Delsarte–Yudin and Cohn–Woo three-point bounds for 40 particles on the sphere S⁷ with the Riesz repulsion 1/r⁴

N = 40 classical particles lie on the unit sphere in ℝ⁸, and r is the chord between two. The energy E sums 1/r⁴ over all 780 pairs, and E₀ is its minimum.

Bounds are rounded outwards (lower ones down, upper ones up). The percentages that pairs and triples leave or close come from the printed bounds.

With t = x·y = 1 − r²/2, a pair has f(t) = 1/(2 − 2t)². The zonal polynomials of S⁷ are P₁ = t, P₂ = (8t² − 1)/7, P₃ = (10t³ − 3t)/7, P₄ = (40t⁴ − 20t² + 1)/21, … By the addition theorem, each structure factor S_k = 1 + (1/20) Σ_pairs P_k(t) is a sum of squares. For h = Σ c_k P_k,
E = 800 c₀ − 20 h(1) + Σ_pairs (f − h) + 20 Σ_(k≥1) c_k S_k,
so E₀ ≥ 800 c₀ − 20 h(1) if h ≤ f and c₁, c₂, … ≥ 0.

Where should h touch f? The uniform moments are ⟨t^j⟩ = 0, 1/8, 0, 3/80, … If S₁ to S_m vanished, a particle's 39 partners would have Σ t^j = 40⟨t^j⟩ − 1 = −1, 4, −1, 1/2, … up to j = m. Rule m, the Gauss or Radau quadrature for these sums, puts w partners at each root t of a polynomial. As f's derivatives are nonnegative, its Hermite interpolant there is an h ≤ f. Each has c_k ≥ 0, and proves E₀ ≥ 20 Σ w f. The last column is the rule's own 1 + Σ w P_(m+1)(t), which no real configuration can make negative. All entries are calculated from the unrounded t and w.
m | polynomial | t (w) | f(t) | lower bound | S_(m+1)
1 | 39t + 1 | −1/39 (39) | 0.2377 | 185.3 | −4.5
2 | (t + 1)(38t − 3) | −1 (3.78), 3/38 (35.22) | 0.06250, 0.2947 | 212.3 | −3.9
3 | 31t² + 7t − 3 | −0.444 (14.36), 0.218 (24.64) | 0.1199, 0.4089 | 235.93 | 0.22
At m = 4 the rule needs w = −0.26 at t = −1. Rule 3 has S₅ = 2.0, S₆ = 1.5, S₇ = 0.35, S₈ = 0.83, S₉ = 1.3, and nothing negative up to k = 16, so by duality those degrees add nothing.

For an explicit h of degree 3, round the nodes to −0.4, −0.4, 0.2, 0.2 (doubled where h is tangent). Calculated unrounded and shown to 5 decimals, f's divided differences are
order 0: 0.12755, 0.12755, 0.39063, 0.39063
order 1: 0.18222, 0.43846, 0.97656
order 2: 0.42707, 0.89684
order 3: 0.78296
h = 0.12755 + 0.18222(t + 0.4) + 0.42707(t + 0.4)² + 0.78296(t + 0.4)²(t − 0.2)
= 0.24371 + 0.52387t + 0.89684t² + 0.78296t³
= 0.35582 + 0.75876 P₁ + 0.78474 P₂ + 0.54807 P₃.
Here f − h = (t + 0.4)²(t − 0.2)² f⁽⁴⁾(ξ)/24 ≥ 0, h(1) = 2.44739 and E₀ ≥ 235.7.

Could real particles follow rule 3? Call its shells A, B. The polynomials ℓ_a = Σ ℓ_ak P_k that are 1 on shell a and 0 on the others are 0.3294 − 1.5108 P₁, 0.6706 + 1.5108 P₁. Sums of their products would be uniform averages, so a pair in shell c, at t, would carry 40 Σ ℓ_ak ℓ_bk P_k(t)/n_k − ℓ_a(1)δ_bc − ℓ_b(1)δ_ac triangles with the other sides a and b, where n_k = 1, 8 counts harmonics. The table uses the unrounded t and ℓ.
ab on c | Gram determinant | count
AA on A | 0.234 | 1.638
AB on A | 0.644 | 11.72
BB on A | 0.666 | 12.921
AA on B | 0.644 | 6.829
AB on B | 0.666 | 7.529
BB on B | 0.878 | 16.113
The counts aren't all integers. About one particle, each of its B partners would see others at azimuthal cosines −0.516 (×7.529), 0.179 (×16.113), so (from the unrounded values) their structure factors on S⁶ would start 0, 0, 0.09, 0.78, 2.03, 1.04.

For three distinct particles x, y, z let u = x·y, v = x·z, p = y·z − uv and q = (1 − u²)(1 − v²). The zonal polynomials of the azimuths about x become Q₀ = 1, Q₁ = p, Q₂ = (7p² − q)/6, Q₃ = (3p³ − pq)/2, Q₄ = (33p⁴ − 18p²q + q²)/16, Q₅ = (143p⁵ − 110p³q + 15pq²)/48, … Averaged over triples, M_k[i, j] = 38⟨u^i v^j Q_k⟩ + ⟨u^(i+j) (1 − u²)^k⟩ is positive semidefinite, by the same addition theorem, and the Gram determinant requires q ≥ p². A semidefinite program adds this up to total degree D, and interval arithmetic verifies its bound.
D | moments | nearest shells t (w) with w > 0.06, uncertified | lower bound | seconds
6 | 22 | −0.44 (14.4), 0.22 (24.6) | no gain | 0.2
8 | 40 | −0.44 (14.4), 0.22 (24.6) | no gain | 0.4
10 | 66 | −0.44 (14.4), 0.22 (24.6) | no gain | 0.8
12 | 101 | −0.44 (14.4), 0.22 (24.6) | no gain | 1.9

The best of 1000 numerical descents has, numerically, 10 kinds of site, with t from −0.576 to 0.351. Its verified energy gives 235.93 ≤ E₀ ≤ 237.58. Random positions average 390.0, so the correlation energy (the amount that the upper bound saves) is 152.4. Pairs alone leave 1.1% of the correlation energy. Triples close 0% of that at D = 6, 0% at D = 8, 0% at D = 10 and 0% at D = 12, leaving 1.1%.